TM gap above band 4 of a rectangular photonic crystal of round rods, with plane group p2mg

Light in the plane of an infinite crystal obeys −∇²E = (2πν)² εE, for the field perpendicular to the plane, where ν is 1 over the vacuum wavelength. The cell is spanned by perpendicular vectors of lengths 1 and 0.8. With centres in fractional coordinates, ε = 16 in discs of radius 0.09 centred at (0.05, 0.7), (0.45, 0.7), (0.55, 0.3) and (0.95, 0.3); and ε = 2 elsewhere. Bound max ν₄(k) and min ν₅(k) over the Brillouin zone.

Bounds, including that on |k|, are rounded outwards (lower ones down, upper ones up). So are the percentages that bound gap/midgap, which come from the printed bounds on ν.

Wave vectors are listed in the reciprocal basis, so exp(2πi G·r) is periodic for integers G = (h, j), and |G|² = h² + 1.5625j². The discs fill f = 4×π×0.09²/0.8 ≈ 0.1272 of the cell. So ε has mean 3.781 and Fourier coefficients 14 × f F S, where F = 2J₁(x)/x at x = 2π|G| × radius, and S is the mean of exp(−2πi G·r) over the centres. These are the first few, with each entry calculated from unrounded values:

G | G² | x | F | S | coefficient
(1, 0) | 1 | 0.57 | 0.961 | 0 | 0
(0, 1) | 1.5625 | 0.71 | 0.939 | −0.309 | −0.517
(1, 1) | 2.5625 | 0.91 | 0.901 | 0.294 | 0.472
(2, 0) | 4 | 1.13 | 0.848 | 0.809 | 1.223
(2, 1) | 5.5625 | 1.33 | 0.794 | −0.25 | −0.353
(0, 2) | 6.25 | 1.41 | 0.770 | −0.809 | −1.110
(1, 2) | 7.25 | 1.52 | 0.737 | −0.182 | −0.238

Write [g] for a function's matrix in the kept plane waves. Ritz's method, with [ε], gives upper bounds. By Cauchy–Schwarz, multiplication by a positive g is at least the operator that is [1/g]⁻¹ on those waves and 0 on the rest. Apply that to g = c − ε, with a constant c > 16. The omitted waves then decouple and see ε = c. So replacing [ε] by c − [1/g]⁻¹ gives lower bounds, so long as each omitted wave has |k + G|² ≥ cν².

Symmetry and time reversal leave 1/4 of the zone, a quadrilateral with corners Γ = (0, 0), X = (1/2, 0), Y = (0, 1/2) and S = (1/2, 1/2). There |k| ≤ 0.8004, so c = (least omitted |G| − 0.8004)²/0.81², rounded down, serves up to ν = 0.81. Where a coarse search puts the edges:

waves | next G² | c | ν₄ at Γ | ν₅ at (0, 1/4) | time
15 | 6.25 | 4.4 | ≤ 0.590, no lower bound | ≤ 0.682, no lower bound | 4 ms
47 | 18.0625 | 18.1 | [0.496, 0.557] | [0.593, 0.673] | 10 ms
133 | 55.0625 | 66.7 | [0.5458, 0.5512] | [0.6631, 0.6671] | 38 ms
353 | 140.5625 | 186 | [0.54969, 0.55068] | [0.66577, 0.66661] | 0.3 s

With 353 waves, the symmetry points and corners have:

k | vacuum ν² | ν₄ | ν₅
Γ | 0, 1 (×2), 25/16 (×2) | [0.549, 0.551] | [0.675, 0.677]
X | 1/4 (×2), 29/16 (×4) | [0.521, 0.523] | [0.760, 0.762]
Y | 0.39 (×2), 1.39 (×4) | [0.502, 0.503] | [0.693, 0.695]
S | 0.64 (×4), 2.64 (×4) | [0.417, 0.418] | [0.759, 0.761]

The quadratic form is convex in k. So on a triangle, the top Ritz value in the centre's four lowest states is greatest at a corner, and bounds ν₄ from above. Five triangles give ν₄ ≤ 0.5692:

corners | its ν there
Γ, (0, 1/4), (1/4, 1/4) | 0.5660, 0.5357, 0.5294
Γ, X, (1/4, 1/4) | 0.5692, 0.5370, 0.5311
(0, 1/4), Y, (1/4, 1/4) | 0.5366, 0.5116, 0.5257
(1/4, 1/4), Y, S | 0.5242, 0.5346, 0.4374
(1/4, 1/4), X, S | 0.5216, 0.5690, 0.4397

For ν₅, take the lower-bound form, replace it by its tangent in k at the centre, and add a large penalty, of rank four, on its own four lowest states there. The least eigenvalue is then at most ν₅², and concave in k, so it's least at a corner. Five triangles give ν₅ ≥ 0.6335:

corners | its ν there
Γ, Y, (1/4, 1/4) | 0.6335, 0.6535, 0.6826
Γ, (1/4, 0), (1/4, 1/4) | 0.6513, 0.7033, 0.6741
(1/4, 0), X, (1/4, 1/4) | 0.7043, 0.7477, 0.6785
(1/4, 1/4), Y, S | 0.6845, 0.6592, 0.7330
(1/4, 1/4), X, S | 0.6902, 0.7226, 0.7224

Now bisect the worst cell repeatedly, each half keeping its parent's bound if that is better.

triangles | max ν₄ ≤ | min ν₅ ≥ | gap/midgap ≥ | time
2 + 2 | 0.6078 | 0.5867 | not proved | 0.1 s
5 + 5 | 0.5692 | 0.6335 | 10.6% | 0.3 s
20 + 20 | 0.5510 | 0.6623 | 18.3% | 1.7 s
80 + 80 | 0.5507 | 0.6642 | 18.6% | 7.2 s

So 0.5507 < ν < 0.6642 has no TM mode. Conversely ν₄ ≥ 0.54969 at Γ and ν₅ ≤ 0.6652 at (0, 3/16), which encloses both edges and limits the ratio to 19.1%. Before rounding, the cutoff's uncertainty in those two levels makes up 96% of the enclosures' combined width. Those two Ritz states hold 91% and 24% of their electric energy where ε = 16.

TE modes fill this gap: band 4 runs from below 0.525 at S to above 0.792 at X.

With 147 waves and other sizes:

radius | max ν₄ | min ν₅
0.075 | [0.595, 0.605] | [0.690, 0.695]
0.085 | [0.558, 0.568] | [0.670, 0.677]
0.095 | [0.529, 0.537] | [0.646, 0.655]
0.105 | [0.506, 0.512] | [0.617, 0.627]

Raising ε anywhere lowers every frequency, so 0.605 < ν < 0.617 stays free of TM modes even if each radius errs independently by up to 0.015.